Rydberg blockade on a line of 30, at detuning Δ = 1.5

30 atoms are numbered along a line, and first and second neighbours are blockaded. No such pair may be doubly excited. In units of half the Rabi frequency, H = −Σ σˣᵢ − Δk on the allowed configurations, where k counts excited atoms and Δ = 1.5. Bound the lowest energy E₀.

Bounds, including those on Hψ/ψ, ⟨k⟩ and the cliques' levels, are rounded outwards (lower ones down, upper ones up). Widths come from the printed bounds.

Keeping the blockade only inside the cliques {1,2,3}, {4,5,6}, {7,8,9}, {10,11,12}, {13,14,15}, {16,17,18}, {19,20,21}, {22,23,24}, {25,26,27}, {28,29,30} enlarges the space, which can only lower the energy. Each clique is then a superatom whose drive grows as √size, with lowest level −(1.5 + √(2.25 + 4×3))/2 > −2.638, so E₀ ≥ −10×2.638 = −26.38.

Off-diagonal elements are ≤ 0, so E₀ ≥ min Hψ/ψ for any ψ > 0 (Barta). The N(k) configurations with k excitations leave at most F(k) atoms free to be excited. Take ψ = 0.88ᵏ. Then Hψ/ψ (last column) is lowest for an excited set that leaves the most free:
k | N | such a set | its free atoms | F | −k/0.88 − 1.5k − 0.88F ≥
0 | 1 | {} | {1…30} | 30 | −26.4
1 | 30 | {1} | {4…30} | 27 | −26.4
2 | 378 | {1,4} | {7…30} | 24 | −26.4
3 | 2600 | {1,4,7} | {10…30} | 21 | −26.39
4 | 10,626 | {1,4,7,10} | {13…30} | 18 | −26.39
5 | 26,334 | {1,4,7,10,13} | {16…30} | 15 | −26.39
6 | 38,760 | {1,4,7,10,13,16} | {19…30} | 12 | −26.38
7 | 31,824 | {1,4,7,10,13,16,19} | {22…30} | 9 | −26.38
8 | 12,870 | {1,4,7,10,13,16,19,22} | {25…30} | 6 | −26.38
9 | 2002 | {1,4,7,10,13,16,19,22,25} | {28,29,30} | 3 | −26.37
10 | 66 | {1,4,7,10,13,16,19,22,25,28} | {} | 0 | −26.37
So this ψ gives E₀ ≥ −26.40. From above, ψ = 0.9ᵏ weights the rows by N×0.81ᵏ ≈ 1, 24.3, 248, 1382, 4574, 9182, 10,947, 7280, 2385, 300, 8.02. The unrounded weights give ⟨k⟩ ≥ 5.707, so E₀ ≤ −(1.5 + 2/0.9)⟨k⟩ ≤ −21.24.

Now let ψ be any function of k. Barta gives E₀ ≥ −26.38 if every ratio r(k) = ψ(k+1)/ψ(k) has F(k)r(k) ≤ 26.38 − 1.5k − k/r(k−1). Rounding each down:
  r(0) = 26.38/30 → 0.879
  r(1) = (26.38 − 1.5 − 1/0.879)/27 → 0.879
  r(2) = (26.38 − 3 − 2/0.879)/24 → 0.879
  r(3) = (26.38 − 4.5 − 3/0.879)/21 → 0.879
  r(4) = (26.38 − 6 − 4/0.879)/18 → 0.879
  r(5) = (26.38 − 7.5 − 5/0.879)/15 → 0.879
  r(6) = (26.38 − 9 − 6/0.879)/12 → 0.879
  r(7) = (26.38 − 10.5 − 7/0.879)/9 → 0.879
  r(8) = (26.38 − 12 − 8/0.879)/6 → 0.879
  r(9) = (26.38 − 13.5 − 9/0.879)/3 → 0.88
and finally 26.38 − 15 − 10/0.88 ≈ 0.016 ≥ 0. This is a tridiagonal eigenproblem with squared off-diagonals (k+1)F(k) = 30, 54, 72, 84, 90, 90, 84, 72, 54, 30. Rayleigh's upper bound replaces F(k) by its mean (k+1)N(k+1)/N(k), giving 30, 2²×378/30 ≈ 50.4, 3²×2600/378 ≈ 61.9, 4²×10626/2600 ≈ 65.4, 5²×26334/10626 ≈ 62.0, 6²×38760/26334 ≈ 53.0, 7²×31824/38760 ≈ 40.2, 8²×12870/31824 ≈ 25.9, 9²×2002/12870 ≈ 12.6, 10²×66/2002 ≈ 3.30.

Barta's and Rayleigh's bounds, each optimized separately, with parameters counted after symmetry and widths relative to the 7.1143 that driving provably gains below −15:
  ψ(k), from the two tridiagonal eigenvalues (10 parameters): [−26.3746, −21.3025], 71%
  a factor per excited atom (15 parameters, 0.6 s): [−26.3746, −21.7839], 65%
  × a function of k (24 parameters, 1 s): [−25.5942, −21.8096], 53%
  × a factor per free atom (38 parameters, 3 s): [−23.0550, −22.0434], 14%
  × pair factors at distance 2 in the blockade graph (51 parameters, 8 s): [−22.5857, −22.0639], 7.3%
  eigenvector (all 125,491 configurations, 1 s): [−22.1144, −22.1143]

Eigenvectors also give E₀ ≥ −20.5269 at Δ = 1.25 and −23.8599 at 1.75. By concavity in Δ, the ground state's ⟨k⟩ lies between 4(22.1143 − 20.5269) = 6.3496 and 4(23.8599 − 22.1143) = 6.9824.